Bounds on the lowest ²A₁ and ⁴B₂ levels of HeH₃²⁺ (75° rhombus, R = 1.5 bohr)

Three electrons move in the continuum around fixed nuclei: He, H(1), H(2) and H(3) go round a rhombus of side R, whose angle at He is 75°, where R = 1.5. In atomic units Ĥ = h₁ + h₂ + h₃ + 1/r₁₂ + 1/r₁₃ + 1/r₂₃, with h = −∇²/2 − 2/r_He − 1/r_H(1) − 1/r_H(2) − 1/r_H(3). Energies omit the nuclear repulsion, 2·1/1.5 + 2·2/1.5 + 1/1.826 + 2/2.38 ≈ 5.388. The point group is C2v, with He at (0, 0, 0.95), H(1) at (0, 0.91, −0.24), H(2) at (0, 0, −1.43) and H(3) at (0, −0.91, −0.24). In each of the sectors ²A₁ (totally symmetric) and ⁴B₂ (transforming like y), the levels are E₀ ≤ E₁ ≤ …, with each multiplet counted once. Enclose E₀.

Bounds are rounded outwards (lower ones and ρ down, upper ones up). Percentage gaps come from the printed numbers.

The simplest bound unites the centres. With the hydrogen-like g_A = −∇²/2 − 5/r_A, h = (2/5)g_He + (1/5)g_H(1) + (1/5)g_H(2) + (1/5)g_H(3), so dropping the repulsion and filling each g's shells gives at least −28.125 for doublets (1s² 2s) and −18.75 for quartets (1s 2s 2p). The states of h below −0.59 are counted by the eigenvalues above 1 of its Birman–Schwinger kernel. Expanding that in 2024 Sturmians, with a bound on the rest, shows that eigenvalue number 30 is at most 0.968, so there are only 29: 12×a₁ + 7×b₂ + 7×b₁ + 3×a₂. Gaussian orbitals |i⟩ approximate those, and 5×a₁ + 2×b₂ + 2×b₁ + a₂ more allow for correlation. Bounds on their residuals prove h ≥ Σ eᵢ|i⟩⟨i| − 0.59(1 − P), where P projects on all 39. These are the main ones used below, with their radius about the centre of charge, their mean inverse distance from each kind of centre (which shows where they sit) and their e:

orbital | √⟨r²⟩ | ⟨1/r_He⟩ | ⟨1/r_H(1)⟩ | ⟨1/r_H(2)⟩ | e
1a₁ | 1.12 | 1.81 | 0.78 | 0.50 | −3.874
2a₁ | 1.41 | 0.91 | 0.84 | 0.97 | −2.804
1b₂ | 1.53 | 0.66 | 0.97 | 0.57 | −2.365
1b₁ | 1.79 | 0.65 | 0.60 | 0.50 | −1.935
3a₁ | 2.0 | 0.63 | 0.67 | 0.98 | −1.755
4a₁ | 2.5 | 0.62 | 0.48 | 0.38 | −1.575
2b₂ | 2.3 | 0.56 | 0.53 | 0.48 | −1.401
1a₂ | 2.6 | 0.43 | 0.46 | 0.39 | −1.209
3b₂ | 3.3 | 0.36 | 0.45 | 0.35 | −1.137

Without repulsion a configuration has its bare energy, the sum of its e. Bazley's projection restores part of the repulsion: by Cauchy–Schwarz, 1/r₁₂ is at least the operator that is (Q r₁₂ Q)⁻¹ on a set Q of orbital pairs and 0 elsewhere. One use of it is to split Ĥ into pairs, as half the sum of hᵢ + hⱼ + 2/rᵢⱼ. Each term is then above −5.623 (³A₁) as a triplet and −6.022 (¹A₁) as a singlet. That gives (3/4)(−5.623 − 6.022) ≥ −8.734 for doublets, which have on average 3/2 pairs of each kind, and (3/2)(−5.623) ≥ −8.435 for quartets, whose three pairs are all triplets. With the three projected repulsions kept together, a state with an electron outside P is only known to lie above the other two electrons' bound plus that electron's −0.59. That is a ceiling on the bounds, at −6.795 − 0.59 = −7.385 for doublets and −6.132 − 0.59 = −6.722 for quartets. With all pairs in Q, the sectors with the lowest bounds are:

sector | lowest configuration | bare | configurations | E₀ ≥
²A₁ | (1a₁)² 2a₁ | −3.874 − 3.874 − 2.804 = −10.552 | 5306 | −8.416
²B₂ | (1a₁)² 1b₂ | −3.874 − 3.874 − 2.365 = −10.113 | 4938 | −8.021
²B₁ | (1a₁)² 1b₁ | −3.874 − 3.874 − 1.935 = −9.683 | 4938 | −7.690
²A₂ | (1a₁)² 1a₂ | −3.874 − 3.874 − 1.209 = −8.957 | 4578 | ceiling
⁴B₂ | 1a₁ 2a₁ 1b₂ | −3.874 − 2.804 − 2.365 = −9.043 | 2298 | −7.435
⁴B₁ | 1a₁ 2a₁ 1b₁ | −3.874 − 2.804 − 1.935 = −8.613 | 2298 | −7.075
⁴A₁ | 1a₁ 2a₁ 3a₁ | −3.874 − 2.804 − 1.755 = −8.433 | 2330 | −6.949
⁴A₂ | 1a₁ 1b₂ 1b₁ | −3.874 − 2.365 − 1.935 = −8.174 | 2213 | ceiling

The next bare energies in ²A₁ are (1a₁)² 3a₁ at −9.503, 1a₁ (2a₁)² at −9.482 and (1a₁)² 4a₁ at −9.323. The next bare energies in ⁴B₂ are 1a₁ 2a₁ 2b₂ at −8.079, 1a₁ 1b₂ 3a₁ at −7.994 and 1a₁ 2a₁ 3b₂ at −7.815. With Q limited to pairs of the lowest orbitals (34 s in all), the ceiling and the first two levels' bounds are:

orbitals | ²A₁ ceiling | E₀ ≥ | E₁ ≥ | ⁴B₂ ceiling | E₀ ≥ | E₁ ≥
2 | −7.472 | −8.638 | −8.606 | −6.830 | −8.541 | −7.996
3 | −7.466 | −8.632 | −8.567 | −6.765 | −7.577 | −7.533
4 | −7.463 | −8.629 | −8.564 | −6.765 | −7.577 | −7.533
6 | −7.442 | −8.525 | −8.087 | −6.747 | −7.559 | −7.511
9 | −7.439 | −8.512 | −8.068 | −6.743 | −7.490 | −7.291
13 | −7.435 | −8.505 | −7.738 | −6.741 | −7.481 | −6.982
29 | −7.427 | −8.489 | −7.720 | −6.737 | −7.469 | ceiling
34 | −7.406 | −8.452 | −7.683 | −6.728 | −7.450 | ceiling
39 | −7.385 | −8.416 | −7.660 | −6.722 | −7.435 | ceiling

For a normalized ψ of K symmetrized correlated Gaussians, λ = ⟨Ĥ⟩ is an upper bound and r = (Ĥ − λ)ψ is the residual. If λ < ρ ≤ E₁, then (Ĥ − E₀)(Ĥ − ρ) ≥ 0, which gives Temple's E₀ ≥ λ − ‖r‖²/(ρ − λ). Even with half its kinetic energy, h is certified to stay above −6.3. So with T the electrons' kinetic energy and any s > 0, Ĥ + c ≥ (T + s)/2 for c = 18.9 + s/2. Dividing the product by Ĥ + c discounts the residual's short wavelengths, and gives the weighted bound E₀ ≥ λ − μ(ρ + c)/(ρ − λ) for a certified μ ≥ 2⟨r|(T + s)⁻¹|r⟩. Both norms are rounded up far enough to cover the rounding of λ.

²A₁ has ρ = −7.66, s = 5 and c = 21.4:

K | λ | ‖r‖² | μ | Temple's bound | weighted bound | seconds
4 | −8.183 | 5.83 | 0.161 | −19.4 | −12.413 | 0.3
8 | −8.262 | 5.08 | 0.102 | −16.71 | −10.591 | 0.6
16 | −8.302 | 3.90 | 0.0520 | −14.38 | −9.415 | 1.3
32 | −8.323 | 1.97 | 0.0171 | −11.30 | −8.678 | 4.4
64 | −8.331 | 1.23 | 0.00612 | −10.17 | −8.457 | 15
128 | −8.3334 | 0.649 | 0.00168 | −9.298 | −8.3677 | 61
256 | −8.33414 | 0.375 | 0.000441 | −8.891 | −8.34313 | 240

In the last row ρ − λ = 0.67414, so the weighted bound subtracts 0.000441·13.74/0.67414 ≤ 0.00899.

⁴B₂ has ρ = −6.722, s = 5 and c = 21.4:

K | λ | ‖r‖² | μ | Temple's bound | weighted bound | seconds
4 | −7.277 | 5.88 | 0.175 | −17.9 | −11.906 | 0.2
8 | −7.350 | 3.81 | 0.0714 | −13.42 | −9.019 | 0.6
16 | −7.384 | 2.88 | 0.0331 | −11.74 | −8.118 | 1.6
32 | −7.399 | 1.86 | 0.0121 | −10.15 | −7.662 | 5.0
64 | −7.4043 | 0.971 | 0.00398 | −8.83 | −7.4900 | 17
128 | −7.4059 | 0.582 | 0.00107 | −8.257 | −7.4289 | 65
256 | −7.40634 | 0.255 | 0.000267 | −7.779 | −7.41207 | 250

In the last row ρ − λ = 0.68434, so the weighted bound subtracts 0.000267·14.678/0.68434 ≤ 0.00573.

Here are the lower bounds together. In brackets is each one's gap to the best upper bound, relative to the ionization energy (the ion's ground energy, from a separate trial function, less this level's upper bound: −6.746 + 8.334 = 1.588 for ²A₁) and the mean electron repulsion (1.531 for ⁴B₂).

method | ²A₁ | ⁴B₂
united centres | −28.125 (1246%) | −18.75 (741%)
bare | −10.552 (140%) | −9.043 (107%)
pairs | −8.734 (25%) | −8.435 (67%)
Bazley, 39 orbitals | −8.416 (5.2%) | −7.435 (1.9%)
Temple | −8.891 (35%) | −7.779 (24%)
weighted | −8.34313 (0.57%) | −7.41207 (0.37%)
E₀ ∈ | [−8.34313, −8.33414] | [−7.41207, −7.40634]

⁴B₂ − ²A₁ is in [0.92207, 0.93679], and the first row whose bound on ⁴B₂ proves that order is "Bazley, 39 orbitals". Adding at least 5.387 for the centres puts ²A₁ above −2.957, at least 0.390 above separated ground-state He + H + H⁺ + H⁺ (at most −(2 − 5/16)² − 1/2 ≤ −3.347, by a screened 1s² trial function). Adding at least 5.387 for the centres puts ⁴B₂ above −2.026, at least 0.974 above separated ground-state He⁺ + H + H + H⁺ (−2 − 1/2 − 1/2 = −3). The lowest doublet is ²A₁, as the same methods give ²B₂ ≥ −8.021, ²B₁ ≥ −7.690 and at least −7.385 in every other sector. The lowest quartet is ⁴B₂, as the same methods give ⁴B₁ ≥ −7.075, ⁴A₁ ≥ −6.949 and at least −6.722 in every other sector. The last trial functions have these means, which are not bounds (Σ runs over the electrons or their pairs, and equivalent centres are averaged):

state | kinetic energy | r₁₂ | Σ1/rᵢⱼ | Σ1/r_He | Σ1/r_H(1) | Σ1/r_H(2)
²A₁ | 4.075 | 1.96 | 1.984 | 3.844 | 2.294 | 2.117
⁴B₂ | 4.266 | 2.24 | 1.531 | 3.173 | 2.410 | 2.038